The lowest energy per electron in the attractive Hubbard model on the zigzag ladder

Spin-½ electrons move on an infinite one-dimensional lattice. The bonds are of two types:
  α (first neighbours): j–(j+1), with t = 1
  β (second neighbours): j–(j+2), with t = 0.8
Each site has four bonds.

  H = −Σ_bonds t T_ij + Σ_sites U d_i,

with T_ij = Σ_σ (c†_iσ c_jσ + h.c.), n_i = n_i↑ + n_i↓ and d_i = n_i↑ n_i↓. Here U = −4. What is the least x = x_c for which H + xN ≥ 0 at every electron number N? Then −x_c is the infimum of the energy per electron.

Bounds are rounded outwards (lower ones down, upper ones up), and Lanczos's values of Δ up. Percentages come from the printed bounds.

A lower bound on x_c. A pair of energy Δ shows that x_c ≥ −Δ/2. The one-electron band is ε = −2 cos k − 1.6 cos 2k. Apply c†_i↑ c†_i↓, summed over the cells R with phase exp(ikR) at k = 0, to the empty lattice. Lanczos's recursion from this state has the diagonal elements −4, −120/41, ≈−1.0902, ≈−1.8862, ≈−1.8487 and squared couplings 13.12, ≈7.3595, ≈8.6400, ≈6.5000. Numbers marked ≈ are rounded from exact fractions, which the later steps use. Two vectors give Δ = −142/41 − √(484/1681 + 13.12) ≤ −7.1250, and further ones −7.6468, −7.7917 and −7.8325.
A larger basis has every configuration, up to translation, that H reaches in a few steps from a pair within one site. With 49 of them, the lowest Δ is about −7.856 at k = 0, −7.373 at π/6, −6.141 at π/3, −4.899 at π/2, −4.580 at 2π/3, −4.916 at 5π/6 and −5.123 at π. At k = 0 the proved bounds are:
steps | configurations | x_c is at least
1 | 5 | 3.5654
2 | 9 | 3.8419
3 | 13 | 3.9034
4 | 17 | 3.9203
6 | 25 | 3.9271
9 | 37 | 3.9278
12 | 49 | 3.9279
One electron at k = 0 has energy at most −3.6000, so x_c ≥ 3.6, which is no better.

An upper bound. Spread the terms of one cell of H + xN over equivalent places in a cluster operator h, or in several (I, II, …). The whole is then a positive sum of symmetric copies of these, so if the empty state is lowest in each, it is an exact ground state. The table has the least x for which this was proved, with each type of term's total shared equally and with the shares optimized. In equal sharing, each of several clusters counts once for every symmetric copy that it has per cell.
row | sites | bonds | equal weights | optimized | excess over 3.9279 | seconds
(a) | 0 1; 0 2 | 1α; 1β | 5.124 | 4.737 | 21% | <0.1
(b) | 0 1 2 | 2α 1β | 4.505 | 4.448 | 13% | <0.1
(c) | 0 1 2 3 | 3α 2β | 4.390 | 4.291 | 9.2% | <0.1
(d) | 0 1 2 3 4 | 4α 3β | 4.411 | 4.185 | 6.5% | 0.1
(e) | 0 1 2 3 4 5 | 5α 4β | 4.400 | 4.119 | 4.9% | 0.3
(f) | 0 1 2 3 4 5 6 | 6α 5β | 4.380 | 4.072 | 3.7% | 1

Row (a), with sites numbered from 1 as listed, has bonds α 12 in I and β 12 in II. At x = 4.74, take
  h on I = −T_12 − 2.222(d_1 + d_2)/2 + 2.633(n_1 + n_2)/2.
  h on II = −0.8 T_12 − 1.778(d_1 + d_2)/2 + 2.107(n_1 + n_2)/2.
With 1, 2, … electrons the lowest levels are all positive: about 0.32, 0.002, 1.84, 3.04 on I; 0.25, 0.002, 1.47, 2.44 on II. So x_c ≤ 4.74. The table's 4.737 has a separate certificate, not shown, with less rounded coefficients.

Row (b) has bonds α 12 23, β 13. At x = 4.45, take
  h = −(T_12 + T_23)/2 − 0.8 T_13 − 3.171(d_1 + d_3)/2 − 0.829 d_2 + 3.355(n_1 + n_3)/2 + 1.095 n_2.
The levels are all positive: about 0.27, 0.002, 1.34, 2.11, 4.01, 4.90. So x_c ≤ 4.45. The table's 4.448 has a separate certificate.

Row (d) has bonds α 12 23 34 45, β 13 24 35. At x = 4.19, take
  h = −0.038(T_12 + T_45)/2 − 0.962(T_23 + T_34)/2 − 0.786(T_13 + T_35)/2 − 0.014 T_24 − 0.619(d_1 + d_5)/2 − 0.881(d_2 + d_4)/2 − 2.5 d_3 + 0.805(n_1 + n_5)/2 + 1.073(n_2 + n_4)/2 + 2.312 n_3.
The levels are all positive: about 0.10, 0.002, 0.33, 0.48, 0.84, 1.01, 1.44, 1.59, 3.55, 4.38. So x_c ≤ 4.19. The table's 4.185 has a separate certificate.

Row (e) has bonds α 12 23 34 45 56, β 13 24 35 46. At x = 4.12, take
  h = −0.06(T_12 + T_56)/2 − 0.487(T_23 + T_45)/2 − 0.453 T_34 − 0.392(T_13 + T_46)/2 − 0.408(T_24 + T_35)/2 − 0.218(d_1 + d_6)/2 − 0.95(d_2 + d_5)/2 − 2.832(d_3 + d_4)/2 + 0.373(n_1 + n_6)/2 + 1.036(n_2 + n_5)/2 + 2.711(n_3 + n_4)/2.
The levels are all positive: about 0.06, 0.0004, 0.14, 0.21, 0.44, 0.58, 0.97, 1.10, 1.98, 2.42, 3.75, 4.24. So x_c ≤ 4.12. The table's 4.119 has a separate certificate.

Row (f) is best, and equal weights reach only 4.38. Result: 3.9279 ≤ x_c ≤ 4.072. So no larger complex can lie more than 0.1441 per electron below the best of the trial states. The upper bound comes from row (f), by a separate certificate that is not shown.